Heisenberg complete graph of seven spins with a mode that reaches two spins

With Pauli matrices X, Y, Z, and no cut-off on the quanta, whose energy is the unit,
H = h + a†a + gV(a + a†), g = 1,
h = 0.5(Z₁ + Z₂ + Z₃ + Z₄ + Z₅ + Z₆ + Z₇) + 0.5(X₁X₂ + Y₁Y₂ + Z₁Z₂ + X₁X₃ + Y₁Y₃ + Z₁Z₃ + X₁X₄ + Y₁Y₄ + Z₁Z₄ + X₁X₅ + Y₁Y₅ + Z₁Z₅ + X₁X₆ + Y₁Y₆ + Z₁Z₆ + X₁X₇ + Y₁Y₇ + Z₁Z₇ + X₂X₃ + Y₂Y₃ + Z₂Z₃ + X₂X₄ + Y₂Y₄ + Z₂Z₄ + X₂X₅ + Y₂Y₅ + Z₂Z₅ + X₂X₆ + Y₂Y₆ + Z₂Z₆ + X₂X₇ + Y₂Y₇ + Z₂Z₇ + X₃X₄ + Y₃Y₄ + Z₃Z₄ + X₃X₅ + Y₃Y₅ + Z₃Z₅ + X₃X₆ + Y₃Y₆ + Z₃Z₆ + X₃X₇ + Y₃Y₇ + Z₃Z₇ + X₄X₅ + Y₄Y₅ + Z₄Z₅ + X₄X₆ + Y₄Y₆ + Z₄Z₆ + X₄X₇ + Y₄Y₇ + Z₄Z₇ + X₅X₆ + Y₅Y₆ + Z₅Z₆ + X₅X₇ + Y₅Y₇ + Z₅Z₇ + X₆X₇ + Y₆Y₇ + Z₆Z₇),
V = Z₃ + Z₆.
Enclose the lowest energy E.

Bounds, which may include a small safety margin, are rounded outwards (lower ones down, upper ones up). Gaps come from the printed numbers.

h has the lowest level −5.000. With |A|² = A†A, dropping |a + gV|² leaves h − V² ≥ −8.373, where
V² = 2 + 2Z₃Z₆.
The bound ignores the commutators
C = [h, V] = −i(X₁Y₃ − Y₁X₃ + X₁Y₆ − Y₁X₆ + X₂Y₃ − Y₂X₃ + X₂Y₆ − Y₂X₆ − X₃Y₄ + Y₃X₄ − X₃Y₅ + Y₃X₅ − X₃Y₇ + Y₃X₇ + X₄Y₆ − Y₄X₆ + X₅Y₆ − Y₅X₆ − X₆Y₇ + Y₆X₇),
D = [V, C] = −2(X₁X₃ + Y₁Y₃ + X₁X₆ + Y₁Y₆ + X₂X₃ + Y₂Y₃ + X₂X₆ + Y₂Y₆ + X₃X₄ + Y₃Y₄ + X₃X₅ + Y₃Y₅ + X₃X₇ + Y₃Y₇ + X₄X₆ + Y₄Y₆ + X₅X₆ + Y₅Y₆ + X₆X₇ + Y₆Y₇),
C†C = 20 + 4(X₁X₂ + Y₁Y₂ + X₁X₄ + Y₁Y₄ + X₁X₅ + Y₁Y₅ + X₁X₇ + Y₁Y₇ + X₂X₄ + Y₂Y₄ + X₂X₅ + Y₂Y₅ + X₂X₇ + Y₂Y₇ + X₄X₅ + Y₄Y₅ + X₄X₇ + Y₄Y₇ + X₅X₇ + Y₅Y₇) − 2(Z₁Z₃ + Z₁Z₆ + Z₂Z₃ + Z₂Z₆ + Z₃Z₄ + Z₃Z₅ + Z₃Z₇ + Z₄Z₆ + Z₅Z₆ + Z₆Z₇) + 10(X₃X₆ + Y₃Y₆) + 4(X₁X₂Y₃Y₆ + Y₁Y₂X₃X₆ + X₁Y₃X₄Y₆ + Y₁X₃Y₄X₆ + X₁Y₃X₅Y₆ + Y₁X₃Y₅X₆ + X₁Y₃Y₆X₇ + Y₁X₃X₆Y₇ + X₂Y₃X₄Y₆ + Y₂X₃Y₄X₆ + X₂Y₃X₅Y₆ + Y₂X₃Y₅X₆ + X₂Y₃Y₆X₇ + Y₂X₃X₆Y₇ + X₃Y₄Y₅X₆ + Y₃X₄X₅Y₆ + X₃Y₄X₆Y₇ + Y₃X₄Y₆X₇ + X₃Y₅X₆Y₇ + Y₃X₅Y₆X₇) − 2(X₁Y₂X₃Y₆ + X₁Y₂Y₃X₆ + Y₁X₂X₃Y₆ + Y₁X₂Y₃X₆ + X₁X₃Y₄Y₆ + X₁Y₃Y₄X₆ + Y₁X₃X₄Y₆ + Y₁Y₃X₄X₆ + X₁X₃Y₅Y₆ + X₁Y₃Y₅X₆ + Y₁X₃X₅Y₆ + Y₁Y₃X₅X₆ + X₁X₃Y₆Y₇ + X₁Y₃X₆Y₇ + Y₁X₃Y₆X₇ + Y₁Y₃X₆X₇ + X₂X₃Y₄Y₆ + X₂Y₃Y₄X₆ + Y₂X₃X₄Y₆ + Y₂Y₃X₄X₆ + X₂X₃Y₅Y₆ + X₂Y₃Y₅X₆ + Y₂X₃X₅Y₆ + Y₂Y₃X₅X₆ + X₂X₃Y₆Y₇ + X₂Y₃X₆Y₇ + Y₂X₃Y₆X₇ + Y₂Y₃X₆X₇ + X₃X₄Y₅Y₆ + X₃Y₄X₅Y₆ + Y₃X₄Y₅X₆ + Y₃Y₄X₅X₆ + X₃X₄Y₆Y₇ + X₃Y₄Y₆X₇ + Y₃X₄X₆Y₇ + Y₃Y₄X₆X₇ + X₃X₅Y₆Y₇ + X₃Y₅Y₆X₇ + Y₃X₅X₆Y₇ + Y₃Y₅X₆X₇).

Eigenstates have ⟨[H, Va]⟩ = ⟨(C − V)a − gV²⟩ = 0. Adding cg times this and its adjoint turns the square into |a + g(1 − c)V − gcC|², and leaves h − g²[(1 + c²)V² − c(1 − c)D + c²C†C]. Its lowest level, a lower bound on E for any c, is at least −8.306 at c = 0.03, −8.280 at 0.05, −8.278 at 0.1, −8.363 at 0.15 and −8.691 at 0.2 (near the best of eleven values tried, 50 ms in all). For c = 0.1 the operator is
h − 1.01V² + 0.09D − 0.01C†C.

The adiabatic bound works with the coordinate q = (a + a†)/2 instead. The zero-point energy of an oscillator of frequency κ gives a†a ≥ (1 − κ²)q² − (1 − κ)/2, and what is left can be minimized at each q. The lowest level of h + 2qV is concave in q, so it lies above its chords, and its slope is at most 4 in size. At q = −2.4, −2, …, 2.4 it is at least −13.073, −11.541, −10.031, −8.559, −7.153, −5.889, −5.001, −6.221, −7.632, −9.127, −10.662, −12.217, −13.786. With κ = 0.05 the worst piece is −4.442 − 3.8875q + 0.9975q² − 0.475, at q ≈ 1.949, so E ≥ −8.705. A finer and wider grid gives −8.704 at κ = 0.05, and a coherent state at q = 2 gives E ≤ −8.216.

Ritz gives −6.141 with 1 quantum, −6.872 with 2, −7.683 with 4, −8.179 with 8 and −8.2295603 with 16. From below, E ≥ x if every 128×128 pivot Fₙ = h + n − x − (n + 1)g²VFₙ₊₁⁻¹V is positive, where a completed square shows Fₙ ≥ n/2 for large n. With that and Ritz at 35 quanta, E is in [−8.2295677, −8.2295676] (0.5 s). Relative to the shift from h's level (≈ 3.23) the gaps are 4.4% (square), 1.5% (commutator) and 15% (adiabatic).

uncertified means | h | V² | D | C†C
lowest level at c = 0 | −4.63 | 3.74 | 2.79 | 8.00
at c = 0.1 | −4.45 | 3.88 | 1.91 | 8.00
Ritz state, with ⟨a†a⟩ ≈ 3.8 | −4.42 | 3.89 | 1.81 | 8.00

As g varies, with the lower bounds on the left:
g | square | commutator (c) | adiabatic (κ) | E | coherent state
0.25 | −5.172 | −5.146 (0.15) | −5.394 (0.65) | [−5.133, −5.132] | −5.119
0.5 | −5.733 | −5.652 (0.15) | −6.005 (0.3) | [−5.613, −5.612] | −5.582
0.75 | −6.780 | −6.669 (0.1) | −7.070 (0.1) | [−6.622, −6.621] | −6.599
1 | −8.373 | −8.278 (0.1) | −8.704 (0.05) | [−8.230, −8.229] | −8.216
1.5 | −13.197 | −13.133 (0.03) | −13.603 (0.05) | [−13.108, −13.107] | −13.104
2 | −20.117 | −20.075 (0.02) | −20.561 (0) | [−20.062, −20.061] | −20.060